Slicing a valley into transverse oscillators

(a) A particle in two dimensions has H = −∇² + V with V = 2x⁴ − 2x + (x²/2 + 3)²(y − x/4)² (ħ²/2m = 1). E₀ is its lowest energy. Bound E₀ from below by solving for y at fixed x, and from above by a trial state.
(b) As in (a), with V = 2x⁴ − 4x + (x²/2 + 3)²(y − x/4)².

Bounds are rounded outwards (lower ones down, upper ones up). Gaps and percentages come from the rounded numbers as printed.

(a) At fixed x the y oscillator has energy at least x²/2 + 3. So E₀ is at least the lowest level of a particle on the line, for which now V = 2x⁴ + x²/2 − 2x + 3. For real W(x), integrating ‖ψ′ + Wψ‖² by parts gives H = A†A + U, with A = d/dx + W and U = V + W′ − W². As A†A ≥ 0, E₀ ≥ inf U, and a number lies under U if the difference can be written with no negative term.

With W = ax², U = (2 − a²)x⁴ + x²/2 + (2a − 2)x + 3, and inf U is largest near a = 1.00. For W = x²,
  W′ = 2x and W² = x⁴
  U = x⁴ + x²/2 + 3
  U − 3 = x⁴ + x²/2 ≥ 0
so E₀ ≥ 3.

With W = bx + a, U = 2x⁴ + (1/2 − b²)x² − (2ab + 2)x − a² + b + 3, and inf U is largest near a = −0.639 and b = 1.56. For W = 8x/5 − 3/5,
  W′ = 8/5 and W² = 64x²/25 − 48x/25 + 9/25
  U = 2x⁴ − 103x²/50 − 2x/25 + 106/25
  U − 18/5 = 2x⁴ − 103x²/50 − 2x/25 + 16/25 = 2(x² − 11/20)² + (7/50)(x − 2/7)² + 33/1400 ≥ 0
so E₀ ≥ 18/5 = 3.6.

With W = kx² + bx + a, U = (2 − k²)x⁴ − 2bkx³ + (−2ak − b² + 1/2)x² + (−2ab + 2k − 2)x − a² + b + 3, and inf U is largest near a = −0.493, b = 1.29 and k = 0.566. For W = x²/2 + 5x/4 − 1/2,
  W′ = x + 5/4 and W² = x⁴/4 + 5x³/4 + 17x²/16 − 5x/4 + 1/4
  U = 7x⁴/4 − 5x³/4 − 9x²/16 + x/4 + 4
  U − 31/8 = 7x⁴/4 − 5x³/4 − 9x²/16 + x/4 + 1/8 = (7/4)(x² − 5x/14 − 1/4)² + (5/56)(x − 7/20)² + 3/640 ≥ 0
so E₀ ≥ 31/8 > 3.87.

Upper bound, in the plane. Under ψ², let x and y − κx/4 be independent Gaussians with variances α and β, and means x₀ and 0. The Gaussian has ⟨H⟩ = 1/(4α) + 1/(4β) + κ²/(64β) + 2x₀⁴ + 12x₀²α + 6α² − 2x₀ + β(x₀⁴/4 + 3x₀²α/2 + 3x₀² + 3α²/4 + 3α + 9) + (1 − κ)²(x₀⁶/64 + 15x₀⁴α/64 + 3x₀⁴/16 + 45x₀²α²/64 + 9x₀²α/8 + 15α³/64 + 9x₀²/16 + 9α²/16 + 9α/16), and α = 1/4, β = 1/6, κ = 2/3 and x₀ = 1/4 give E₀ ≤ 1 + 3/2 + 1/24 + 9/128 + 10249/6144 + 61837/2359296 < 4.31.

So 3.87 ≤ E₀ ≤ 4.31, a gap of 8.5% of the zero-point energy (5.20). Numerically (uncertified) E₀ ≈ 4.252. On the same scale the lower bounds 3.00, 3.60 and 3.87 miss it by 24%, 13% and 7.3%, and the upper by 1.1%. The problem on the line has its level near 4.187, so slicing causes 17% of the best lower bound's miss.

(b) At fixed x the y oscillator has energy at least x²/2 + 3. So E₀ is at least the lowest level of a particle on the line, for which now V = 2x⁴ + x²/2 − 4x + 3.

With W = ax², U = (2 − a²)x⁴ + x²/2 + (2a − 4)x + 3, and inf U is largest near a = 1.37. For W = 4x²/3,
  W′ = 8x/3 and W² = 16x⁴/9
  U = 2x⁴/9 + x²/2 − 4x/3 + 3
  U − 7/3 = 2x⁴/9 + x²/2 − 4x/3 + 2/3 = (2/9)(x² − 2/3)² + (43/54)(x − 36/43)² + 34/3483 ≥ 0
so E₀ ≥ 7/3 > 2.33.

With W = kx² + bx + a, U = (2 − k²)x⁴ − 2bkx³ + (−2ak − b² + 1/2)x² + (−2ab + 2k − 4)x − a² + b + 3, and inf U is largest near a = −0.961, b = 1.17 and k = 0.917. For W = x² + x − 7/8,
  W′ = 2x + 1 and W² = x⁴ + 2x³ − 3x²/4 − 7x/4 + 49/64
  U = x⁴ − 2x³ + 5x²/4 − x/4 + 207/64
  U − 16/5 = x⁴ − 2x³ + 5x²/4 − x/4 + 11/320 = (x² − x + 1/8)² + 3/160 ≥ 0
so E₀ ≥ 16/5 = 3.2.

Upper bound, in the plane. The Gaussian has ⟨H⟩ = 1/(4α) + 1/(4β) + κ²/(64β) + 2x₀⁴ + 12x₀²α + 6α² − 4x₀ + β(x₀⁴/4 + 3x₀²α/2 + 3x₀² + 3α²/4 + 3α + 9) + (1 − κ)²(x₀⁶/64 + 15x₀⁴α/64 + 3x₀⁴/16 + 45x₀²α²/64 + 9x₀²α/8 + 15α³/64 + 9x₀²/16 + 9α²/16 + 9α/16), and α = 1/5, β = 3/20, κ = 4/5 and x₀ = 1/2 give E₀ ≤ 5/4 + 5/3 + 1/15 − 207/200 + 50259/32000 + 36421/2560000 < 3.54.

So 3.20 ≤ E₀ ≤ 3.54, a gap of 5.8% of the zero-point energy (5.83). Numerically (uncertified) E₀ ≈ 3.450. On the same scale the lower bounds 2.33 and 3.20 miss it by 19% and 4.3%, and the upper by 1.5%. The problem on the line has its level near 3.386, so slicing causes 26% of the best lower bound's miss.